H in a magnetic field of 2.5 and in a tube of radius 1.5, odd in z: a short moment bootstrap, with its complete proof

An electron moves at distance r from a charge 1 fixed at the origin, and at distance ρ from the z axis. A magnetic field of strength 2.5 is parallel to z. In the symmetric gauge, and with spin left out, it adds 2.5²/8 times the squared distance from the axis. A hard wall confines it to ρ ≤ 1.5. E is the lowest level with angular momentum 0 about the z axis that is odd in z. In atomic units
  H = −∇²/2 + V, with V = 25ρ²/32 − 1/r.
A large variational calculation gives E ≈ 1.31333 (computed). The task is to bound E from below without a basis set, by a proof that can be checked by hand.

The configurations are 0 ≤ ρ ≤ r with ρ ≤ 1.5. The lowest state is unique and has no nodes beyond those that its symmetry forces, so it is χ times a function of r and ρ, where χ = z. As ∇²χ = 0, ∇²(χf) = χΔf, where Δf = ∇²f + 2∇χ·∇f/χ. Then
  |∇r|² = 1, |∇ρ|² = 1, ∇r·∇ρ = ρ/r, Δr = 4/r, Δρ = 1/ρ.

Let ψ be the lowest state, ⟨X⟩ the mean of X with weight |ψ|², and g = ∇ ln(ψ/χ). For any function f, ⟨f(H − E)⟩ = 0, which after integrating by parts reads
  ⟨f|g|²/2 + f(V − E) − Δf/4⟩ = 0.
For any vector field Y, integrating by parts gives
  ⟨Y·g + div Y/2⟩ = 0,
where div includes the weight |χ|², so that div(h∇v) = ∇h·∇v + hΔv. Here Y and ∇f must stay bounded near the charges, have no jumps, and grow at most like a power, so that no boundary term is left. The bootstrap keeps a few of these identities, forgets that they come from a wave function, and allows any probability distribution of the configuration and of g that satisfies them. The bound is the lowest energy of any allowed distribution. An identity that this distribution already satisfies can't improve it alone. One that it violates may not either, if other distributions tie with it. To prove a bound, add the identities with multipliers, so that f and Y become sums. Completing the square in g gives
  ⟨f(V − E) − Δf/4 + div Y/2 − |Y|²/(2f)⟩ ≤ 0, provided that f ≥ 0.
So if the function in these brackets is nowhere negative with E₀ in place of E, then (E − E₀)⟨f⟩ ≥ 0, and E ≥ E₀. “Proved” means that this was verified rigorously for all configurations by Bernstein subdivision. Proved bounds are rounded outwards. Limits are for ε → 0⁺, and a vanishing probability can still add to a mean that is large there. The distributions are rounded, so they meet even the kept identities only to within about 3% of their terms.

Each round scans a list of 10 simple identities for single additions, taking each f with its matching Y. It also looks for groups, by adding all the identities up to some degree and, if they gain, dropping the least useful in turn. It sets aside additions that gain too little, are numerically doubtful, or would bring more than 6 new identities or 10 in all. Of the rest it keeps the one with the largest estimate of ln(old gap/new gap)/(n + 1), even if another has a better bound. Here n is the number of identities added, and the gap is to the computed E. Any other additions shown are picked afterwards, and only if their bounds are worse and don't nearly tie. The tests on the distributions also come afterwards, and play no part in the choice.

Start with (1) and (2):
  (1) f = 1: ⟨|g|²⟩/2 + 25⟨ρ²⟩/32 − ⟨1/r⟩ − E = 0.
  (2) Y = ∇r: ⟨∇r·g⟩ + 2⟨1/r⟩ = 0.
With f = 1 and Y = 0.5∇r, E ≥ −0.13 is proved.
The allowed distribution with the lowest energy is about this one (computed), which no wave function has:
  probability 1 at r = 5, ρ = 0 (along the axis), with g = −0.5∇r
  probability 0.05ε at r = ε, ρ = 0 (at the origin, along the axis), with g = −0.5∇r

Round 1. Some of the candidate identities, tested on this distribution with E = −0.13:
  (3) f = ρ²: ⟨ρ²|g|²⟩/2 − 1 − ⟨ρ²/r⟩ + 25⟨ρ⁴⟩/32 − E⟨ρ²⟩ = 0.
    Here the left side is 0 − 1.00 + 0 + 0 + 0 ≈ −1.00.
  (4) Y = ρ²∇r: ⟨ρ²∇r·g⟩ + 3⟨ρ²/r⟩ = 0.
    Here the left side is 0 + 0 ≈ 0.00.
  (5) Y = ρ∇ρ: ⟨ρ∇ρ·g⟩ + 1 = 0.
    Here the left side is 0 + 1.00 ≈ 1.00.
  (6) f = r: ⟨r|g|²⟩/2 − ⟨1/r⟩ − 1 + 25⟨rρ²⟩/32 − E⟨r⟩ = 0.
    Here the left side is 0.63 − 0.25 − 1.00 + 0 + 0.65 ≈ 0.03.
  (7) Y = r∇r: ⟨r∇r·g⟩ + 5/2 = 0.
    Here the left side is −2.50 + 2.50 ≈ 0.00.
Adding identities to those kept so far would give (computed):
  (3) and (4): E ≥ 0.32
  (5): E ≥ 0.74
  (6) and (7): no gain (meaning under about 1% of what is left to gain)
Keep (5). With f = 1 and Y = 0.57∇r + 0.9ρ∇ρ, E ≥ 0.73 is proved.
The allowed distribution with the lowest energy is about this one (computed), which no wave function has:
  probability 0.62 at r = 1.04, ρ = 1.04 (perpendicular to the axis), with g = −0.57∇r − 0.936∇ρ
  probability 0.38 at r = 1/ε, ρ = 0 (far away, along the axis), with g = −0.57∇r

Round 2. Some of the candidate identities, tested on this distribution with E = 0.73:
  (6) as above.
    Here the left side tends to −∞.
  (8) Y = rρ∇ρ: ⟨rρ∇ρ·g⟩ + ⟨r⟩ + ⟨ρ²/r⟩/2 = 0.
    Here the left side tends to +∞.
  (9) f = r²: ⟨r²|g|²⟩/2 − 5/2 − ⟨r⟩ + 25⟨r²ρ²⟩/32 − E⟨r²⟩ = 0.
    Here the left side tends to −∞.
  (10) Y = r²∇r: ⟨r²∇r·g⟩ + 3⟨r⟩ = 0.
    Here the left side tends to −∞.
  (7) as above.
    Here the left side tends to −∞.
Adding identities to those kept so far would give (computed):
  (9) and (10): no gain
  (6), (7) and (8): E ≥ 0.92
Keep (6), (7) and (8). Leaving one of them out would give, for example (computed):
  (6) and (8) alone: E ≥ 0.82
  (6) and (7) alone: no gain
With none left out, the optimum is near f = 1 + 0.963r and Y = (0.984 + 0.777r)∇r + (0.415ρ + 1.2rρ)∇ρ.
One more round was tried, but did not end in a better proved bound. The best bound proved along the way, by Bernstein subdivision, is E ≥ 0.91, with f = 1 + 0.96r and Y = (1 + 0.77r)∇r + (0.4ρ + 1.2rρ)∇ρ.

For a short proof, settle for E₀ = 0.9. Try larger and larger scales for the multipliers, rounding them to whole numbers one at a time and optimizing the rest again. The shortest proof found has f = 21 + 20r and Y = (21 + 16r)∇r + (9ρ + 25rρ)∇ρ. Then
  Δf = 80/r
  div Y = 84/r + 98 + 50r + 25ρ²/r
  |Y|² = (21 + 16r)² + (9ρ + 25rρ)² + 2ρ(21 + 16r)(9ρ + 25rρ)/r
  U = f(V − E₀) − Δf/4 + div Y/2 = 1/r + 10.1 + 7r + 12.5ρ²/r + 16.40625ρ² + 15.625rρ²
No term of f is negative, so it remains to show that 2fU ≥ |Y|². Multiply by D = 80r, which is positive:
  2DU = 160 + 1616r + 1120r² + 2000ρ² + 2625rρ² + 2500r²ρ²
  D|Y|² = 35280r + 53760r² + 30240ρ² + 20480r³ + 113520rρ² + 100000r²ρ² + 50000r³ρ²
  N = D(2fU − |Y|²) = 3360 + 1856r + 2080r² + 11760ρ² + 1920r³ − 18395rρ² + 5000r²ρ²
N/(Df²) is lowest near r = 1.5, ρ = 1.5, so try simple squares, including some that are small there, along with factors that can't be negative in any configuration, and choose among them by linear programming:
  N = 1400ρ²(3 − 2r)² + 50(4 + 3r²)(9 − 4ρ²) + 5(8 + 319r)(r² − ρ²) + 1560 + 1856r + 690r² + 325r³
In the final forms, every term is a product of squares and of factors that are nonnegative in the allowed ranges, so N ≥ 0 everywhere, and E ≥ 0.9.